8 + 4 unequal charges on the sphere S² with the Yukawa repulsion exp(−2r)/r

12 classical particles lie on the unit sphere in ℝ³: 8 of kind A with charge q = 1 and 4 of kind B with charge q = 3. A pair at chord distance r has the energy qq′ times exp(−2r)/r. Enclose the lowest total energy E₀.

Bounds are rounded outwards (lower ones down, upper ones up). Unless stated otherwise, gaps come from the printed bounds.

Write exp(−2r)/r as f(t), with t = x·y = 1 − r²/2. The zonal polynomials of S² are P₁ = t, P₂ = (3t² − 1)/2, P₃ = (5t³ − 3t)/2, P₄ = (35t⁴ − 30t² + 3)/8, … By the addition theorem, Σ_ij z_i z_j P_k(t_ij) ≥ 0 for any weights z.

First take z = q. Then any h = Σ c_k P_k ≤ f with c₁, c₂, … ≥ 0 gives E₀ ≥ [400c₀ − 44h(1)]/2, as Σq = 20 and Σq² = 44. That is the Delsarte–Yudin problem for M = 100/11 ≈ 9.091 equal particles. If their low multipoles vanished, a particle's partners would have Σ t^j = M⟨t^j⟩ − 1, with the uniform average ⟨t^j⟩, that is −1, 2.0303, −1, 0.8182, −1, … The best h of degree m touches f at the nodes t of their Gauss or Radau rule, with weights w, and proves 22 Σ w f. The table uses the unrounded t and w.
m | t (w) | f(t) | lower bound
1 | −0.124 (8.09) | 0.03327 | 5.92
2 | −1 (1.9), 0.145 (6.19) | 0.009158, 0.05597 | 8.00
3 | −0.687 (3.45), 0.294 (4.65) | 0.01381, 0.07824 | 9.04
4 | −1 (0.08), −0.673 (3.39), 0.297 (4.61) | 0.009158, 0.01408, 0.07871 | 9.05

A single h touches f at the same t for all pairs, whatever their charges. Instead give pairs of the kinds a and b their own h_ab = c_ab + Σ G_k[a, b] P_k ≤ f. If the matrices G_k are positive semidefinite, each multipole term T_k = ½ Σ_ij q_i q_j G_k[a_i, a_j] P_k(t_ij) is nonnegative, and E is a constant plus Σ_pairs qq′(f − h_ab) + Σ T_k. A certificate of degree 4, checked in interval arithmetic, is
h_AA = 0.109702 + 0.21553 P₁ + 0.18789 P₂ + 0.11647 P₃ + 0.04355 P₄
h_AB = 0.092625 + 0.15929 P₁ + 0.11558 P₂ + 0.05247 P₃ + 0.01215 P₄
h_BB = 0.075972 + 0.11773 P₁ + 0.0711 P₂ + 0.02364 P₃ + 0.00339 P₄
The G_k pass an exact positivity test, with determinants 1.0×10⁻⁶, 2.4×10⁻⁷, 2.5×10⁻⁷, 1.2×10⁻⁸. The constant is qq′c_ab for each pair, less ½q² Σ_k G_k[a, a] for each particle:
E₀ ≥ 28 × 0.109702 + 96 × 0.092625 + 54 × 0.075972 − 4 × 0.56344 − 18 × 0.21586 = 9.926904.

Semidefinite programs give the best certificates. The middle columns are the dual optimum's nearest shell with at least 0.05 partners, as t (partners), and are uncertified.
degree | A around A | A around B | B around B | lower bound | seconds
1 | −0.003 (7) | −0.105 (8) | −0.214 (3) | 6.00 | 0.06
2 | 0.319 (5.94) | 0.171 (5.49) | 0.001 (2.67) | 8.25 | 0.07
4 | 0.608 (2.86) | 0.355 (4.42) | 0.075 (1.96) | 9.927 | 0.1
5 | 0.607 (2.49) | 0.382 (4.49) | 0.089 (1.62) | 10.007 | 0.1
9 | 0.597 (2.31) | 0.394 (4.62) | 0.142 (1.17) | 10.0445 | 0.3
16 | 0.597 (2.31) | 0.394 (4.62) | 0.142 (1.17) | 10.0445 | 0.6

The best of 800 numerical descents (point group C2) has its nearest pairs in these ranges (up to four in a row).
pairs | t (partners) | energy of all such pairs
A around A | 0.67 to 0.62 (1.75), 0.5 (0.5), −0.05 to −0.1 (1), −0.29 to −0.33 (1.75) | 2.1810
A around B | 0.46 to 0.4 (3.5), 0.31 to 0.29 (1), −0.23 (0.5), −0.35 (0.5) | 6.2713
B around B | 0.08 to 0.05 (1.5), −0.63 to −0.68 (1.5) | 1.6567
So 10.0445 ≤ E₀ ≤ 10.1090. Relative to the upper bound, the gap is 10% with a single h of degree 4, and with matrices 41% at degree 1, 18% at 2, 1.8% at 4, 1.0% at 5, 0.64% at 9 and 0.64% at 16.

From unrounded values, the last gap comes from f − h on AB pairs (28%), f − h on AA pairs (18%), T₄ (13%), T₅ (11%) and other terms, each no larger (30% in all). In the degree-16 certificate, the top eigenvectors of G₁, G₂, …, times the charges, weight a B 2.13, 1.73, 1.21, 0.53, −0.36, −1.61 times as much as an A, against the charge ratio 3.